Bottom of the lowest band, from local energies, in an oblique lattice with plane group p1

A particle in the infinite continuum has H = −∇² + V, where

V = 0.4 C₁ − 0.3 C₂ + 0.3 C₃
C₁ = sin x
C₂ = sin y
C₃ = sin(x − y)

The coordinates are the phases bᵢ·r of the cell's reciprocal basis, so ∇² = ∂x² + 0.5∂x∂y + 1.5∂y², with energies in units of ħ²b₁²/2m. Reciprocal vectors G = (h, j) have integer entries, and |G|² = h² + 0.5hj + 1.5j². Bound the least energy E₀, which is measured from V's mean.

Bounds are rounded outwards (lower ones down, upper ones up). Percentages come from the printed numbers.

Term by term V ≥ −(0.4×1 + 0.3×1 + 0.3×1) = −1, and subdividing the cell proves V ≥ v = −0.869. To improve on E₀ ≥ −0.869, write H = (∇ + ∇S)†·(∇ + ∇S) + ε, with S real and periodic. Here ε = V + ∇²S − |∇S|² is the local energy of exp(−S). The first term is nonnegative and annihilates exp(−S), so min ε ≤ E₀ ≤ max ε (Barta).

Build S from C₁, C₂ and C₃. Each symmetrized wave C below has −∇²C = tC, so its coefficient in ∇Cᵢ·∇Cⱼ is that in CᵢCⱼ times (tᵢ + tⱼ − t)/2.

wave | t | size at most
C₁ | 1 | 1
C₂ | 1.5 | 1
C₃ | 2 | 1
C₄ = cos x | 1 | 1
C₅ = cos y | 1.5 | 1
C₆ = cos(x − y) | 2 | 1
C₇ = cos(x + y) | 3 | 1
C₈ = cos 2x | 4 | 1
C₉ = cos(2x − y) | 4.5 | 1
C₁₀ = cos(x − 2y) | 6 | 1
C₁₁ = cos 2y | 6 | 1
C₁₂ = cos(2x − 2y) | 8 | 1

C₁² = 1/2 − (1/2) C₈, so |∇C₁|² = 1/2 + (1/2) C₈
C₁C₂ = (1/2) C₆ − (1/2) C₇, so ∇C₁·∇C₂ = (1/8) C₆ + (1/8) C₇
C₁C₃ = (1/2) C₅ − (1/2) C₉, so ∇C₁·∇C₃ = (3/8) C₅ + (3/8) C₉
C₂² = 1/2 − (1/2) C₁₁, so |∇C₂|² = 3/4 + (3/4) C₁₁
C₂C₃ = −(1/2) C₄ + (1/2) C₁₀, so ∇C₂·∇C₃ = −(5/8) C₄ − (5/8) C₁₀
C₃² = 1/2 − (1/2) C₁₂, so |∇C₃|² = 1 + C₁₂

For S = s₁C₁ + s₂C₂ + s₃C₃, ε has mean −0.5 s₁² − 0.75 s₂² − s₃², and its terms include C₁ times 0.4 − s₁, C₂ times −0.3 − 1.5 s₂ and C₃ times 0.3 − 2 s₃.

The coefficients 0.4, −0.2 and 0.15 would make ∇²S cancel V. Tuned for a term-by-term estimate, S = 0.34 C₁ − 0.2 C₂ + 0.15 C₃ gives
ε = −0.1103 + 0.06 C₁ − 0.0375 C₄ − 0.03825 C₅ + 0.017 C₆ + 0.017 C₇ − 0.0578 C₈ − 0.03825 C₉ − 0.0375 C₁₀ − 0.03 C₁₁ − 0.0225 C₁₂.
The waves add up to at most 0.3558 in size, so E₀ ≥ −0.467.

Tuned for the true minimum, S = 0.26 C₁ − 0.15 C₂ + 0.14 C₃ gives
ε = −0.070275 + 0.14 C₁ − 0.075 C₂ + 0.02 C₃ − 0.02625 C₄ − 0.0273 C₅ + 0.00975 C₆ + 0.00975 C₇ − 0.0338 C₈ − 0.0273 C₉ − 0.02625 C₁₀ − 0.016875 C₁₁ − 0.0196 C₁₂.
At (3π/2, π/2), ε ≈ −0.254, and subdivision proves −0.265 ≤ ε ≤ 0.22 everywhere.

Since min ε is concave in S, it can be maximized numerically, and then proved by subdivision. The listed waves join S in order of their terms' sizes in the last ε above. The shortfall is measured from the upper end of −0.12823 ≤ E₀ ≤ −0.12822, which Ritz's method and a Schur complement give in 441 fully symmetric functions (the ground state is positive, so it has that symmetry).

waves in S | rounded coefficients of C₁, C₂, C₃ | E₀ ≥ | relative shortfall | time
C₁, C₂ and C₃ | 0.26, −0.14, 0.14 | −0.264 | 106% | 45 ms
+ C₅, C₈ | 0.35, −0.17, 0.12 | −0.208 | 62% | 45 ms
+ C₄, C₉, C₁₀ | 0.36, −0.18, 0.14 | −0.186 | 45% | 52 ms
+ C₆, C₇, C₁₁, C₁₂ | 0.35, −0.19, 0.14 | −0.153 | 19% | 91 ms
+ 12 more from the previous row's ε | 0.37, −0.19, 0.15 | −0.142 | 11% | 0.2 s
+ 24 more from the previous row's ε | 0.37, −0.19, 0.15 | −0.1364 | 6.4% | 0.4 s

Second-order perturbation theory gives −0.4²×(1/2)/1 − 0.3²×(1/2)/1.5 − 0.3²×(1/2)/2 ≈ −0.1325, which is provably too low, by about 3.3% of |E₀|.

Scale V by λ, and compare the first row's bound and relative shortfall with those of the Schur complement on the 7 functions of least t, which lowers λV among the rest to a floor proved afresh for each λ. Barta's bounds use the unrounded coefficients.

λ | E₀ at most | floor of λV | rounded coefficients in S | Barta | Schur
0.25 | −0.00826387 | −0.218 | 0.091, −0.046, 0.038 | −0.02277 (176%) | −0.00826477 (0.011%)
1 | −0.12822 | −0.869 | 0.26, −0.14, 0.14 | −0.264 (106%) | −0.12909 (0.68%)
4 | −1.49 | −3.48 | 0.60, −0.36, 0.36 | −1.94 (30%) | −1.79 (20%)
16 | −9.68 | −13.9 | 1.3, −0.80, 0.83 | −10.45 (8.0%) | −13.58 (40%)

Barta's bound is the higher only at λ = 16.